# Turning a rounded numerical certificate into a proof: the π and unpaired electrons of the radical C=[C]O with its C1–H5 bond stretched to 1.75 Å

The radical C₂H₃O (SMILES C=[C]O, with its heavy atoms numbered from the left), with its C1–H5 bond stretched from 1.07 to 1.75 Å. Bond lengths in Å: C1–C2 1.30. We keep 3 electrons in 3 localized ROHF/cc-pVDZ orbitals of the doublet, and freeze the other 20. Filled in the mean field: 1 = π(C1–C2). Half filled: 2 = sp(C2). Empty: 3 = π*(C1–C2).

H = Σ h_pq E_pq + ½ Σ (pq|rs) (E_pq E_rs − δ_qr E_ps), where E_pq = a†_p↑ a_q↑ + a†_p↓ a_q↓. It is defined by these rounded integrals, in units of 10 millihartree, with h_pq = h_qp and (pq|rs) = (qp|rs) = (rs|pq). Any others are zero.
h11 = −125, h22 = −119, h33 = −94, h12 = −1, h13 = 8
(11|11) = 47, (11|22) = 39, (11|33) = 46, (22|22) = 57, (22|33) = 44, (33|33) = 50
(12|12) = 2, (13|13) = 13, (23|23) = 3
(11|13) = 1, (11|23) = −1, (22|12) = 2, (22|13) = −10, (22|23) = 1, (33|13) = −3
(12|13) = −1, (12|23) = −2, (13|23) = −1

Proved bounds are rounded outwards, and the gaps between them come from the printed numbers. Means, estimates and other approximate numbers below are rounded one at a time, so a list of them can miss its exact total in the last digit, and one that shows as zero may just be small.

Let E be the lowest energy of 3 electrons with total spin 1/2. A numerical solver can find a sum of squares that nearly equals H − L, but its output is inexact, so it proves nothing as it stands. The aim is to repair it while giving up as little of L as possible. We keep very few digits here, so that the cost of each step shows.

## A trial state

H is small enough to diagonalize numerically, so we use the ground state and its energy to choose a short trial state, allowing up to nine configurations and 30 determinants in all. For an upper bound, mix these configurations, where |2↑0⟩ means a†_1↑ a†_1↓ a†_2↑ acting on the vacuum, and so on:
φ1 = |2↑0⟩
φ2 = |0↑2⟩
φ3 = |↑↑↓⟩ − 2|↑↓↑⟩ + |↓↑↑⟩
φ4 = |↑20⟩
φ5 = |20↑⟩
φ6 = |↑02⟩
The determinant |2↑0⟩ has the energy −2·125 − 119 + 47 + 2·39 − 2 = −246. By the Slater–Condon rules, the lower triangle of ⟨φi|H + 246|φj⟩ is
φ1: 0
φ2: 13, 74
φ3: 6, −6, 159
φ4: −1, 1, 3, 16
φ5: −1, 1, 3, 2, 28
φ6: 1, 0, −3, 3, −6, 62
Take ψ = 50 φ1 − 9 φ2 − 2 φ3 + 3 φ4 + 2 φ5 − φ6. Then ⟨ψ|H + 246|ψ⟩ = −6900 and ⟨ψ|ψ⟩ = 2619, so E ≤ −246 − 6900/2619 ≤ −248.63.

## The solver's answer

Let e_pqrs = E_pq E_rs − δ_qr E_ps, n_p = E_pp and T_pq = E_pq + E_qp, with numbers in place of subscripts, as in e1123, let N count the electrons, and let S² be the square of their total spin. P_pp = a_p↓ a_p↑ and P_pq = a_q↓ a_p↑ + a_p↓ a_q↑ remove singlet pairs. R_pq = (√2 a_q↑ a_p↑, a_q↓ a_p↑ + a_q↑ a_p↓, √2 a_q↓ a_p↓) removes a triplet pair. S_pq = ½ a_p† σ a_q, with σ the Pauli matrices, is a spin vector. Products of vectors are summed over their components. We give the solver a small penalty, refined over three runs, that favours using fewer operators. Here we let the solver use only one-electron operators and the P and R. The solver says that H − L ≈ Σ G_XY X†Y + Z, with L = −248.9, where
Z = (N − 3)(−82.9 + 22.2 n1 + 20.8 n2 + 26.2 n3 + 0.5 T12 − 3.3 T13 − 0.8 T23) − 0.2(S² − 0.75)
vanishes on the states in question. G should be positive semidefinite, which would make the first part a sum of squares. It has these blocks, shown by their lower triangles.

Block 1:
P11: 0.1
P22: 0.9, 7.4
P33: 0.3, 2.4, 0.8
P12: 0, 0.2, 0.1, 0
P13: 0.5, 0, 0, −0.4, 15.4
P23: 0.1, 1.4, 0.5, 0.1, −1, 0.3

Block 2:
n1: 1.1
E12: −0.3, 1.5
E13: 2.7, −0.7, 6.8
E21: −0.2, 0.5, −0.5, 0.2
n2: −2.1, 0.8, −5.2, 0.5, 4
E23: −0.2, −1.9, −0.5, −0.6, 0.1, 2.7
E31: 0.5, −0.1, 1.2, −0.1, −0.9, −0.1, 0.2
E32: −0.1, −0.2, −0.3, 0, 0.2, 0.3, −0.1, 0
n3: 0.9, −0.4, 2.1, −0.2, −1.7, 0.1, 0.4, −0.1, 0.7

Block 3:
S11: 0
S12: 0, 0
S13: −0.9, −1, 38.4
S21: 0, 0, 0.5, 0
S22: −0.1, −0.1, 3.2, 0, 0.3
S23: 0.1, 0.1, −2.1, 0, −0.2, 0.1
S31: 0.2, 0.2, −6.8, −0.1, −0.6, 0.4, 1.2
S32: 0, 0, 0.5, 0, 0, 0, −0.1, 0
S33: −0.3, −0.1, 3.5, 0.1, 0.3, −0.3, −0.6, −0.1, 3.3

## What is wrong with it

First, the identity isn't exact. To find the error ε = H − L − Z − Σ G X†Y, put everything in normal order, using
P_pr†P_qs = e_pqrs + e_psrq, halved for each P with two equal indices
E_qp†E_rs = e_pqrs + δ_qr E_ps
S_qp†S_rs = ¾ δ_qr E_ps − ¼ e_pqrs − ½ e_psrq
An operator and its adjoint have the same mean in a real state, so we count them together. For example, here are a few coefficients in H, less those in Z and in each block that has them:
e1123: −2 + 1.6 + 0.8 + 0.6 − 1.05 = −0.05
e1222: 4 − 1 − 0.4 − 2.6 − 0.15 = −0.15
e1333: −6 + 6.6 − 5 + 4.35 = −0.05
e2233: 44 − 47.1 − 0.3 + 3.4 + 0.2 = 0.2
e2332: 3 − 0.2 − 0.3 − 2.7 + 0.325 = 0.125
Altogether,
ε = 0.05 + 0.05 E11 − 0.05 E12 + 0.05 E13 − 0.075 E22 + 0.15 E23 − 0.1 E33 + 0.15 e1113 + 0.05 e1122 − 0.05 e1123 − 0.05 e1133 + 0.1 e1212 + 0.05 e1213 − 0.15 e1222 − 0.05 e1231 − 0.05 e1232 + 0.1 e1313 − 0.1 e1322 − 0.05 e1323 + 0.1 e1332 − 0.05 e1333 + 0.075 e2222 − 0.1 e2223 + 0.2 e2233 + 0.125 e2332 + 0.025 e3333

Second, an optimal G has eigenvalues at zero, and rounding pushes some of them below it. The blocks' lowest eigenvalues, rounded down and checked exactly, are −0.082, −0.108 and −0.108.

## The crudest repair

The mean of each E is at most 2 in size, and that of each e at most 4. Adding up the sizes of the coefficients gives ε ≥ 0.05 − 2·0.475 − 4·1.625 = −7.4. A block whose lowest eigenvalue is −η is at least −η Σ X†X, and each X†X is at most its largest eigenvalue:
block 1: Σ X†X ≤ 1 + 1 + 1 + 2 + 2 + 2 = 9
block 2: Σ X†X ≤ 4 + 2 + 2 + 2 + 4 + 2 + 2 + 2 + 4 = 24
block 3: Σ X†X ≤ 0.75 + 1.5 + 1.5 + 1.5 + 0.75 + 1.5 + 1.5 + 1.5 + 0.75 = 11.25
So E ≥ −248.9 − 7.4 − 9·0.082 − 24·0.108 − 11.25·0.108 = −260.845.

## Using the number of pairs

That allows every term of ε to be as bad as the limits of 2 and 4 permit, all at once, although its mean in ψ is only about 0.15. A better way is to treat ε like a Hamiltonian. For a fixed number of particles it is a constant plus a sum over pairs, with its one-particle part shared among each particle's partners. So it is at least that constant, plus the number of singlet pairs times the lowest singlet eigenvalue of that two-particle matrix, and the same for triplets. Here the electrons form 1.5 singlet and 1.5 triplet pairs, and the 3 holes 1.5 and 1.5. With the eigenvalues rounded down,
by electrons, ε ≥ 0.05 − 1.5·0.223 − 1.5·0.13 = −0.4795
by holes, ε ≥ 0.55 − 1.5·0.405 − 1.5·0.248 = −0.4295

The same method applies to the sum of the terms −η Σ X†X, whose mean in ψ is about −1.54. By electrons, it is at least −1.5·0.785 − 1.5·0.297 = −1.623. By holes, it is at least −2.034 − 1.5·0.107 + 1.5·0.381 = −1.623. So E ≥ −248.9 − 0.4295 − 1.623 = −250.9525.

## Letting the pair blocks absorb the errors

An error only matters in the directions where G is nearly zero. Elsewhere G can absorb it for nothing. The blocks of P and R are themselves a two-particle matrix for electrons, and those of their adjoints are one for holes. So add ε, and the terms −η Σ X†X of all the other blocks, to one of these before taking its lowest eigenvalues.
With block 1, by electrons, the sum is at least 0.05 − 1.5·0.763 − 1.5·0.427 = −1.735.
So E ≥ −248.9 − 1.735 = −250.635.

## Raising only the cheap diagonal entries

Adding η to every diagonal entry of a block costs η times the mean of Σ X†X. It may be cheaper to raise only the entries that its negative directions need, and among those to prefer an X†X with a small mean in ψ.
In block 2 the means are about 3.84, 0.05, 0.06, 0.97, 1.01, 0.05, 1.91, 0.98 and 0.14. Adding 0.02 for n1, 0.01 for E13, 0.04 for E21, 0.14 for n2, 0.18 for E23, 0.08 for E31, 0.16 for E32 and 0.2 for n3 makes it positive.
In block 3 the means are about 0.01, 0.03, 0.05, 0.72, 0.75, 0.03, 1.44, 0.72 and 0.01. Adding 0.14 for S11, 0.1 for S12, 0.1 for S21, 0.07 for S22, 0.09 for S23, 0.08 for S31 and 0.09 for S32 makes it positive.
With these in place of the terms in η, the sum by electrons is at least 0.05 − 1.5·0.919 − 1.5·0.417 = −1.954. So E ≥ −248.9 − 1.954 = −250.854.

## Writing out the squares instead

Another way to make a block positive is to write it as explicit squares. Complete the square on its largest diagonal entry, round the coefficients, and repeat until only rounding errors are left. Squares are positive however they are rounded, and what is left of the block joins ε.
block 2: 6.8|E13 + 0.4 n1 − 0.1 E12 − 0.07 E21 − 0.76 n2 − 0.07 E23 + 0.18 E31 − 0.04 E32 + 0.31 n3|² + 2.67|E23 − 0.73 E12 − 0.24 E21 − 0.1 n2 − 0.01 E31 + 0.11 E32 + 0.09 n3|²
block 3: 38.4|S13 − 0.02 S11 − 0.03 S12 + 0.01 S21 + 0.08 S22 − 0.05 S23 − 0.18 S31 + 0.01 S32 + 0.09 S33|² + 2.99|S33 − 0.08 S11 + 0.02 S21 + 0.01 S22 − 0.04 S23 + 0.01 S31 − 0.05 S32|²
With no terms in η, the sum by electrons is then at least 0.05 − 1.5·0.323 − 1.5·0.158 = −0.6715. So E ≥ −248.9 − 0.6715 = −249.5715.

## What each repair costs

| repair | loss from L, in millihartree |
| --- | --- |
| adding up the sizes | 119 |
| counting pairs | 20.5 |
| absorbing the errors | 17.4 |
| raising only the cheap entries | 19.5 |
| writing out the squares | 6.71 |

## Result

So, rounding outwards, −249.58 ≤ E ≤ −248.63 is proved for this Hamiltonian. The window is 0.95 wide (about 9.5 millihartree). Diagonalizing in floating point gives E ≈ −248.68, which isn't part of the proof.